A waveguide of width 3 with one bulge

x | 0 | 2 | 5 | 8 | 12 | 14 | 20 | 22 | 24 | 28 | 34 | 38 | 40
ceiling | 3 | 1 | 3 | 5 | 4 | 2 | 4 | 3 | 2 | 5 | 2 | 3 | 1
floor | 0 | −1 | 0 | 0 | 0 | 0 | 1 | 0 | 1 | 2 | 0 | 0 | −2

Two hard walls run straight between these heights, and level beyond them. Bound the eigenvalues λₙ of −∇² below the continuum.

Bounds are rounded outwards (lower ones down, upper ones up), and all levels with the potential V are rounded down. Gaps and percentages come from the printed numbers, and those over 300% keep two significant digits.

The continuum's edge is π²/9 = 1.096623. A cross-section of width w costs at least V = π²/w², so the lowest level of −f″ + Vf is a lower bound. Trial states f(x) times the local transverse ground state instead see W = V + (π²(a² + ab + b²)/3 + (a − b)²/4)/w², where a and b are the floor's and ceiling's slopes. So every level of −f″ + Wf is an upper bound (Born–Huang).

x | w | a, b | Ww²
0 to 2 | 3 to 2 | −1/2, −1 | 19π²/12 + 1/16 = 15.69
2 to 5 | 2 to 3 | 1/3, 2/3 | 34π²/27 + 1/36 = 12.46
5 to 8 | 3 to 5 | 0, 2/3 | 31π²/27 + 1/9 = 11.44
8 to 12 | 5 to 4 | 0, −1/4 | 49π²/48 + 1/64 = 10.09
12 to 14 | 4 to 2 | 0, −1 | 4π²/3 + 1/4 = 13.41
14 to 20 | 2 to 3 | 1/6, 1/3 | 115π²/108 + 1/144 = 10.52
20 to 22 | 3 | −1/2, −1/2 | 5π²/4 = 12.34
22 to 24 | 3 to 1 | 1/2, −1/2 | 13π²/12 + 1/4 = 10.94
24 to 28 | 1 to 3 | 1/4, 3/4 | 61π²/48 + 1/16 = 12.61
28 to 34 | 3 to 2 | −1/3, −1/2 | 127π²/108 + 1/144 = 11.61
34 to 38 | 2 to 3 | 0, 1/4 | 49π²/48 + 1/64 = 10.09
38 to 40 | 3 | −1, −1 | 2π² = 19.74

At the energy edge − κ², the solution that decays on the left starts with f′/f = κ. By Sturm, a level lies lower exactly if f has a node or ends with f′/f < −κ. In unit steps, integrate with each step's least V at κ = 0.74, and with its largest W at κ = 0.62. The integration carries unrounded values.

to x | w there | least V | f′/f | largest W | f′/f
1 | 5/2 | 1.097 | 0.740 | 2.510 | 1.275
2 | 2 | 1.579 | 0.974 | 3.922 | 1.775
3 | 7/3 | 1.813 | 1.107 | 3.114 | 1.559
4 | 8/3 | 1.388 | 0.944 | 2.288 | 1.277
5 | 3 | 1.097 | 0.782 | 1.752 | 1.050
6 | 11/3 | 0.734 | 0.551 | 1.271 | 0.806
7 | 13/3 | 0.526 | 0.339 | 0.851 | 0.530
8 | 5 | 0.395 | 0.130 | 0.609 | 0.274
9 | 19/4 | 0.395 | −0.029 | 0.447 | −0.014
10 | 9/2 | 0.437 | −0.149 | 0.498 | −0.248
11 | 17/4 | 0.487 | −0.250 | 0.559 | −0.555
12 | 4 | 0.546 | −0.338 | 0.631 | −1.485
13 | 3 | 0.617 | −0.405 | 1.490 | node
14 | 2 | 1.097 | 0.092 | 3.352 | –
15 | 13/6 | 2.102 | 1.080 | 2.629 | –
16 | 7/3 | 1.813 | 1.119 | 2.240 | –
17 | 5/2 | 1.579 | 1.028 | 1.932 | –
18 | 8/3 | 1.388 | 0.933 | 1.683 | –
19 | 17/6 | 1.229 | 0.845 | 1.479 | –
20 | 3 | 1.097 | 0.763 | 1.310 | –
21 | 3 | 1.097 | 0.745 | 1.371 | –
22 | 3 | 1.097 | 0.741 | 1.371 | –
23 | 2 | 1.097 | 0.740 | 2.736 | –
24 | 1 | 2.467 | 1.333 | 10.942 | –
25 | 3/2 | 4.386 | 1.944 | 12.605 | –
26 | 2 | 2.467 | 1.415 | 5.602 | –
27 | 5/2 | 1.579 | 1.060 | 3.151 | –
28 | 3 | 1.097 | 0.802 | 2.017 | –
29 | 17/6 | 1.097 | 0.754 | 1.447 | –
30 | 8/3 | 1.229 | 0.811 | 1.633 | –
31 | 5/2 | 1.388 | 0.898 | 1.858 | –
32 | 7/3 | 1.579 | 0.999 | 2.133 | –
33 | 13/6 | 1.813 | 1.110 | 2.474 | –
34 | 2 | 2.102 | 1.234 | 2.903 | –
35 | 9/4 | 1.950 | 1.188 | 2.523 | –
36 | 5/2 | 1.579 | 1.036 | 1.993 | –
37 | 11/4 | 1.305 | 0.897 | 1.615 | –
38 | 3 | 1.097 | 0.773 | 1.334 | –
39 | 3 | 1.097 | 0.747 | 2.193 | –
40 | 3 | 1.097 | 0.742 | 2.193 | –

The first ends above −0.74 with no node, so no level is below 0.5490. The second has a node, so λ₁ ≤ 0.7123. These and finer steps give these levels, where with V only the first is a bound:

step | levels with V | with W
1 | 0.5581, 0.8931 | 0.7000
1/4 | 0.5895, 0.9596 | 0.6535
1/32 | 0.6000, 0.9814 | 0.6419, 1.0837

Cutting off a lead 1.5 widths down with a Robin wall of coefficient κ leaves a tail that costs at least its threshold minus κ². So λₙ is at least the smaller of that and the cut region's n-th level, which finite elements bound by Lehmann–Goerisch. The same functions, with tails that decay at the rate κ, give upper bounds. Binding is the edge minus the upper bound.

n | κ | lower | upper | binding/edge | gap/binding
1 | 0.6823 | 0.630863 | 0.630864 | 42.5% | 0.00021%
2 | 0.1883 | 1.06115 | 1.06116 | 3.23% | 0.028%

Neumann cuts at x = 0 and 40 leave level 3 at or above 1.469, so exactly two levels lie below the edge. Of the binding energies of the first two, in steps of 1/32, V gives 107% and 320%, and W gives 98% and 36%.